A particle in a wavy disc with the harmonic 3

A hard wall follows (1.5ρ cos t, ρ sin t), with ρ = 1 + 0.05 cos 3t. Bound the lowest eigenvalue λ of the continuum −∇² inside.

Bounds, including those on the sums u and v, are rounded outwards (lower ones down, upper ones up). Percentages come from the printed bounds.

The area is 1.501875π, so Faber–Krahn gives λ ≥ 3.850. In polar coordinates, these two sums solve −∇²ψ = k²ψ exactly, for k = 2.03 and 2.06:

u = J₀(2.03r) − 0.08 J₁(2.03r) cos θ + 0.56 J₂(2.03r) cos 2θ + 0.24 J₃(2.03r) cos 3θ
v = J₀(2.06r) − 0.08 J₁(2.06r) cos θ + 0.55 J₂(2.06r) cos 2θ + 0.22 J₃(2.06r) cos 3θ

Along the part of the wall that symmetry doesn't repeat, with each term rounded to three decimals and left out if that gives zero:

t | r, θ | u on the wall | v on the wall
0° | 1.575, 0.0° | −0.319 − 0.021 + 0.271 + 0.082 = 0.013 | −0.331 − 0.019 + 0.265 + 0.077 = −0.008
15° | 1.524, 10.1° | −0.290 − 0.024 + 0.255 + 0.067 = 0.008 | −0.304 − 0.022 + 0.251 + 0.063 = −0.012
30° | 1.392, 21.1° | −0.195 − 0.030 + 0.199 + 0.030 = 0.004 | −0.212 − 0.029 + 0.197 + 0.028 = −0.016
45° | 1.230, 33.7° | −0.047 − 0.033 + 0.096 − 0.010 = 0.006 | −0.065 − 0.033 + 0.095 − 0.009 = −0.012
60° | 1.088, 49.1° | 0.105 − 0.029 − 0.032 − 0.033 = 0.011 | 0.087 − 0.029 − 0.032 − 0.031 = −0.005
75° | 1.004, 68.1° | 0.202 − 0.017 − 0.146 − 0.030 = 0.009 | 0.184 − 0.017 − 0.146 − 0.028 = −0.007
90° | 1.000, 90.0° | 0.207 − 0.201 = 0.006 | 0.189 − 0.201 = −0.012
105° | 1.078, 111.9° | 0.117 + 0.017 − 0.159 + 0.035 = 0.010 | 0.099 + 0.016 − 0.158 + 0.033 = −0.010
120° | 1.203, 130.9° | −0.019 + 0.027 − 0.035 + 0.042 = 0.015 | −0.037 + 0.026 − 0.035 + 0.039 = −0.007
135° | 1.320, 146.3° | −0.133 + 0.030 + 0.101 + 0.012 = 0.010 | −0.151 + 0.029 + 0.100 + 0.011 = −0.011
150° | 1.392, 158.9° | −0.195 + 0.030 + 0.199 − 0.030 = 0.004 | −0.212 + 0.029 + 0.197 − 0.028 = −0.014
165° | 1.420, 169.9° | −0.218 + 0.030 + 0.253 − 0.060 = 0.005 | −0.233 + 0.029 + 0.250 − 0.056 = −0.010
180° | 1.425, 180.0° | −0.222 + 0.030 + 0.270 − 0.070 = 0.008 | −0.237 + 0.029 + 0.267 − 0.065 = −0.006

A fine grid with a bound on the second derivative proves u ≥ 0.0035 and v ≤ −0.0043 on the whole wall. As v(0) = 1, a nodal domain of v lies inside, so λ ≤ 2.06² = 4.2436. If u were negative somewhere inside, that nodal domain would have the level 2.03², and so by Faber–Krahn an area of at least 1.403π. For r ≤ 0.35, |Jₘ(x)| ≤ (x/2)ᵐ/m! gives u ≥ J₀(0.7105) − 0.066 > 0. The remaining area 1.379375π is too small. So u is positive, and by Barta λ ≥ 2.03² = 4.1209. Linear programs for the coefficients, which must leave a margin for the gaps in the grid, give:

highest order | lower | upper | gap/upper | time
0 | 2.33 | 5.89 | 60% | 0.3 s
1 | 2.56 | 5.79 | 56% | 0.3 s
2 | 3.85 | 4.48 | 14% | 0.4 s
4 | 4.153 | 4.203 | 1.2% | 0.7 s
7 | 4.1740 | 4.1809 | 0.17% | 0.9 s
11 | 4.1768 | 4.1781 | 0.031% | 1.3 s

The best lower bound, 4.1768, beats Faber–Krahn by 8.5%.